A ladder of bounds on the lowest ¹Σ⁺, ³Σ⁺ and ³Π levels of LiHe₂⁵⁺ (line with spacings R and 3R/2, R = 1 bohr)

Two electrons move in the continuum around fixed nuclei: He(1), Li and He(2) lie on a line in that order, with spacings R and 3R/2, where R = 1. In atomic units Ĥ = h₁ + h₂ + 1/r₁₂, with h = −∇²/2 − 2/r_He(1) − 3/r_Li − 2/r_He(2). Energies omit the nuclear repulsion, 6/1 + 6/1.5 + 4/2.5 = 11.6. The point group is C∞v, of whose rotations about the z axis only multiples of 45° are used to sort the states. In each of the sectors ¹Σ⁺ (totally symmetric), ³Σ⁺ and ³Π (transforming like x), the levels are E₀ ≤ E₁ ≤ …, with each multiplet counted once. Enclose E₀.

Bounds are rounded outwards (lower ones and ρ down, upper ones up). Percentage gaps come from the printed numbers.

The simplest bound unites the centres. With the hydrogen-like g_A = −∇²/2 − 7/r_A, h = (2/7)g_He(1) + (3/7)g_Li + (2/7)g_He(2), so dropping the repulsion and filling each g's shells gives at least −49 for singlets (1s²) and −30.625 for triplets (1s 2s). The states of h below −1.11 are counted by the eigenvalues above 1 of its Birman–Schwinger kernel. Expanding that in 1950 Sturmians, with a bound on the rest, shows that eigenvalue number 32 is at most 0.975, so there are only 31: 11×σ + 6×π + 3×δ + φ. Gaussian orbitals |i⟩ approximate those, and 2×π + 2×σ more allow for correlation. Bounds on their residuals prove h ≥ Σ eᵢ|i⟩⟨i| − 1.11(1 − P), where P projects on all 37. These are the main ones used below, with their radius about the centre of charge, their mean inverse distance from each kind of centre (which shows where they sit) and their e:

orbital | √⟨r²⟩ | ⟨1/r_He(1)⟩ | ⟨1/r_Li⟩ | ⟨1/r_He(2)⟩ | e
1σ | 0.630 | 1.14 | 2.92 | 0.64 | −7.909
2σ | 1.25 | 1.65 | 1.06 | 0.93 | −5.187
3σ | 1.44 | 0.97 | 1.03 | 1.61 | −4.567
1π | 1.30 | 0.78 | 1.01 | 0.57 | −3.622
4σ | 1.7 | 0.63 | 0.84 | 0.71 | −2.921
2π | 1.9 | 0.62 | 0.63 | 0.66 | −2.528
5σ | 2.2 | 0.62 | 0.67 | 0.62 | −2.347
3π | 2.6 | 0.48 | 0.57 | 0.40 | −1.959
4π | 2.6 | 0.48 | 0.45 | 0.49 | −1.635

¹Σ⁺ has 13·14/2 (σ⊗σ) + 8·9/2 (π⊗π) + 3·4/2 (δ⊗δ) + 1·2/2 (φ⊗φ) = 134 configurations. ³Σ⁺ has 13·12/2 (σ⊗σ) + 8·7/2 (π⊗π) + 3·2/2 (δ⊗δ) = 109 configurations. ³Π has 13·8 (σ⊗π) + 8·3 (π⊗δ) + 3·1 (δ⊗φ) = 131 configurations. Without repulsion a configuration has its bare energy, the sum of its e. A state with an electron outside P is only known to lie above −7.909 − 1.11 = −9.019, a ceiling on every bound from these orbitals. Bazley's projection restores part of the repulsion: by Cauchy–Schwarz, 1/r₁₂ is at least the operator that is (Q r₁₂ Q)⁻¹ on a set Q of configurations and 0 elsewhere, so that replacement lowers every level.

Alone in Q, a configuration is lifted by 1/⟨r₁₂⟩, which is less than its true ⟨1/r₁₂⟩, while the others stay at their bare energies. The lowest few are:

sector | configuration | bare | ⟨r₁₂⟩ | bare + 1/⟨r₁₂⟩ | ⟨1/r₁₂⟩
¹Σ⁺ | (1σ)² | −7.909 − 7.909 = −15.818 | 0.7447 | −14.48 | 1.83
¹Σ⁺ | 1σ 2σ | −7.909 − 5.187 = −13.096 | 1.142 | −12.22 | 1.16
¹Σ⁺ | 1σ 3σ | −7.909 − 4.567 = −12.476 | 1.504 | −11.81 | 0.954
¹Σ⁺ | 1σ 4σ | −7.909 − 2.921 = −10.830 | 1.687 | −10.24 | 0.796
³Σ⁺ | 1σ 2σ | −7.909 − 5.187 = −13.096 | 1.358 | −12.36 | 0.855
³Σ⁺ | 1σ 3σ | −7.909 − 4.567 = −12.476 | 1.555 | −11.83 | 0.734
³Σ⁺ | 1σ 4σ | −7.909 − 2.921 = −10.830 | 1.714 | −10.25 | 0.680
³Σ⁺ | 1σ 5σ | −7.909 − 2.347 = −10.256 | 2.139 | −9.79 | 0.597
³Π | 1σ 1π | −7.909 − 3.622 = −11.531 | 1.374 | −10.80 | 0.859
³Π | 1σ 2π | −7.909 − 2.528 = −10.437 | 1.880 | −9.91 | 0.617
³Π | 1σ 3π | −7.909 − 1.959 = −9.868 | 2.482 | −9.47 | 0.514
³Π | 1σ 4π | −7.909 − 1.635 = −9.544 | 2.548 | −9.15 | 0.452

With Q made of all configurations of the lowest orbitals (32 s in all), each sector's first two levels are bounded as follows:

orbitals | size of Q in ¹Σ⁺ | E₀ ≥ | E₁ ≥ | size of Q in ³Σ⁺ | E₀ ≥ | E₁ ≥ | size of Q in ³Π | E₀ ≥ | E₁ ≥
1 | 1 | −14.476 | −13.096 | 0 | −13.096 | −12.476 | 0 | −11.531 | −10.437
2 | 3 | −14.461 | −12.476 | 1 | −12.476 | −12.360 | 0 | −11.531 | −10.437
3 | 6 | −14.416 | −12.224 | 3 | −12.345 | −11.810 | 0 | −11.531 | −10.437
5 | 7 | −14.407 | −12.224 | 3 | −12.345 | −11.810 | 3 | −10.799 | −10.437
8 | 13 | −14.384 | −12.214 | 7 | −12.339 | −11.807 | 8 | −10.789 | −9.901
12 | 25 | −14.372 | −12.188 | 16 | −12.322 | −11.790 | 14 | −10.787 | −9.900
18 | 47 | −14.363 | −12.185 | 34 | −12.320 | −11.787 | 36 | −10.764 | −9.895
31 | 94 | −14.355 | −12.177 | 73 | −12.315 | −11.782 | 87 | −10.757 | −9.881
34 | 113 | −14.316 | −12.170 | 90 | −12.310 | −11.777 | 108 | −10.753 | −9.866
37 | 134 | −14.274 | −12.157 | 109 | −12.302 | −11.770 | 131 | −10.732 | −9.865

For a normalized ψ of K symmetrized correlated Gaussians, λ = ⟨Ĥ⟩ is an upper bound and r = (Ĥ − λ)ψ is the residual. If λ < ρ ≤ E₁, then (Ĥ − E₀)(Ĥ − ρ) ≥ 0, which gives Temple's E₀ ≥ λ − ‖r‖²/(ρ − λ). Even with half its kinetic energy, h is certified to stay above −13.4. So with T the electrons' kinetic energy and any s > 0, Ĥ + c ≥ (T + s)/2 for c = 26.8 + s/2. Dividing the product by Ĥ + c discounts the residual's short wavelengths, and gives the weighted bound E₀ ≥ λ − μ(ρ + c)/(ρ − λ) for a certified μ ≥ 2⟨r|(T + s)⁻¹|r⟩. Both norms are rounded up far enough to cover the rounding of λ.

¹Σ⁺ has ρ = −12.157, s = 5 and c = 29.3:

K | λ | ‖r‖² | μ | Temple's bound | weighted bound | seconds
4 | −13.995 | 26.3 | 0.226 | −28.4 | −16.103 | 0.2
8 | −14.083 | 18.7 | 0.0902 | −23.80 | −14.886 | 0.5
16 | −14.121 | 12.5 | 0.0270 | −20.49 | −14.357 | 1.0
32 | −14.1320 | 6.12 | 0.00519 | −17.24 | −14.1771 | 2.0
64 | −14.13384 | 2.45 | 0.000649 | −15.38 | −14.13947 | 4.9
128 | −14.134070 | 1.02 | 5.64×10⁻⁵ | −14.650 | −14.134560 | 13
256 | −14.1340883 | 0.404 | 5.38×10⁻⁶ | −14.339 | −14.1341350 | 43

In the last row ρ − λ = 1.9770883, so the weighted bound subtracts 5.38×10⁻⁶·17.143/1.9770883 ≤ 0.0000467.

³Σ⁺ has ρ = −11.77, s = 5 and c = 29.3:

K | λ | ‖r‖² | μ | Temple's bound | weighted bound | seconds
4 | −11.881 | 24.0 | 0.274 | −228.1 | −55.154 | 0.2
8 | −12.139 | 20.8 | 0.226 | −68.6 | −22.876 | 0.4
16 | −12.243 | 13.5 | 0.0687 | −40.8 | −14.790 | 1.0
32 | −12.271 | 7.63 | 0.0129 | −27.6 | −12.723 | 2.0
64 | −12.2765 | 3.53 | 0.00180 | −19.25 | −12.3388 | 4.4
128 | −12.27717 | 1.23 | 0.000167 | −14.71 | −12.28295 | 12
256 | −12.277227 | 0.539 | 2.09×10⁻⁵ | −13.34 | −12.277950 | 42

In the last row ρ − λ = 0.507227, so the weighted bound subtracts 2.09×10⁻⁵·17.53/0.507227 ≤ 0.000723.

³Π has ρ = −9.865, s = 5 and c = 29.3 (its Gaussians also reach ³Φ, which Bazley's bound puts above −9.019):

K | λ | ‖r‖² | μ | Temple's bound | weighted bound | seconds
4 | −10.586 | 16.1 | 0.150 | −33.0 | −14.630 | 0.3
8 | −10.672 | 9.94 | 0.0603 | −23.0 | −12.125 | 0.6
16 | −10.700 | 5.86 | 0.0179 | −17.72 | −11.117 | 1.5
32 | −10.7085 | 3.69 | 0.00402 | −15.09 | −10.8012 | 3.0
64 | −10.7100 | 1.88 | 0.000726 | −12.94 | −10.7267 | 7.2
128 | −10.71033 | 0.772 | 0.000147 | −11.624 | −10.71371 | 19
256 | −10.710383 | 0.324 | 3.09×10⁻⁵ | −11.094 | −10.711094 | 68

In the last row ρ − λ = 0.845383, so the weighted bound subtracts 3.09×10⁻⁵·19.435/0.845383 ≤ 0.000711.

Here are the lower bounds together. In brackets is each one's gap to the best upper bound, relative to the ionization energy (the ion's ground energy, from a separate trial function, less this level's upper bound: −7.905 + 14.134 = 6.229 for ¹Σ⁺, −7.905 + 12.277 = 4.372 for ³Σ⁺, −7.905 + 10.710 = 2.805 for ³Π).

method | ¹Σ⁺ | ³Σ⁺ | ³Π
united centres | −49 (560%) | −30.625 (420%) | −30.625 (710%)
bare | −15.818 (27%) | −13.096 (19%) | −11.531 (29%)
Bazley, one configuration | −14.476 (5.5%) | −12.476 (4.5%) | −10.804 (3.3%)
Bazley, 37 orbitals | −14.274 (2.2%) | −12.302 (0.57%) | −10.732 (0.77%)
Temple | −14.339 (3.3%) | −13.34 (24%) | −11.094 (14%)
weighted | −14.1341350 (0.00075%) | −12.277950 (0.017%) | −10.711094 (0.025%)
E₀ ∈ | [−14.1341350, −14.1340883] | [−12.277950, −12.277227] | [−10.711094, −10.710383]

³Σ⁺ − ¹Σ⁺ is in [1.8561383, 1.8569080], and the first row whose bound on ³Σ⁺ proves that order is "bare". ³Π − ¹Σ⁺ is in [3.4229943, 3.4237520], and the first row whose bound on ³Π proves that order is "bare". Adding 11.6 for the centres puts ¹Σ⁺ above −2.535, at least 4.687 above separated ground-state Li⁺ + He²⁺ + He²⁺ (at most −(3 − 5/16)² ≤ −7.222, by a screened 1s² trial function). Adding 11.6 for the centres puts ³Σ⁺ above −0.678, at least 5.822 above separated ground-state Li²⁺ + He⁺ + He²⁺ (−9/2 − 2 = −6.5). The lowest triplet is ³Σ⁺, as the same methods give ³Π ≥ −10.711094, ³Δ ≥ −9.529 and at least −9.019 in every other sector. The last trial functions have these means, which are not bounds (Σ runs over the electrons, and equivalent centres are averaged):

state | kinetic energy | r₁₂ | 1/r₁₂ | Σ1/r_He(1) | Σ1/r_Li | Σ1/r_He(2)
¹Σ⁺ | 7.375 | 0.874 | 1.530 | 2.388 | 5.228 | 1.289
³Σ⁺ | 6.957 | 1.50 | 0.770 | 2.477 | 3.769 | 1.872
³Π | 5.964 | 1.52 | 0.775 | 1.873 | 3.760 | 1.212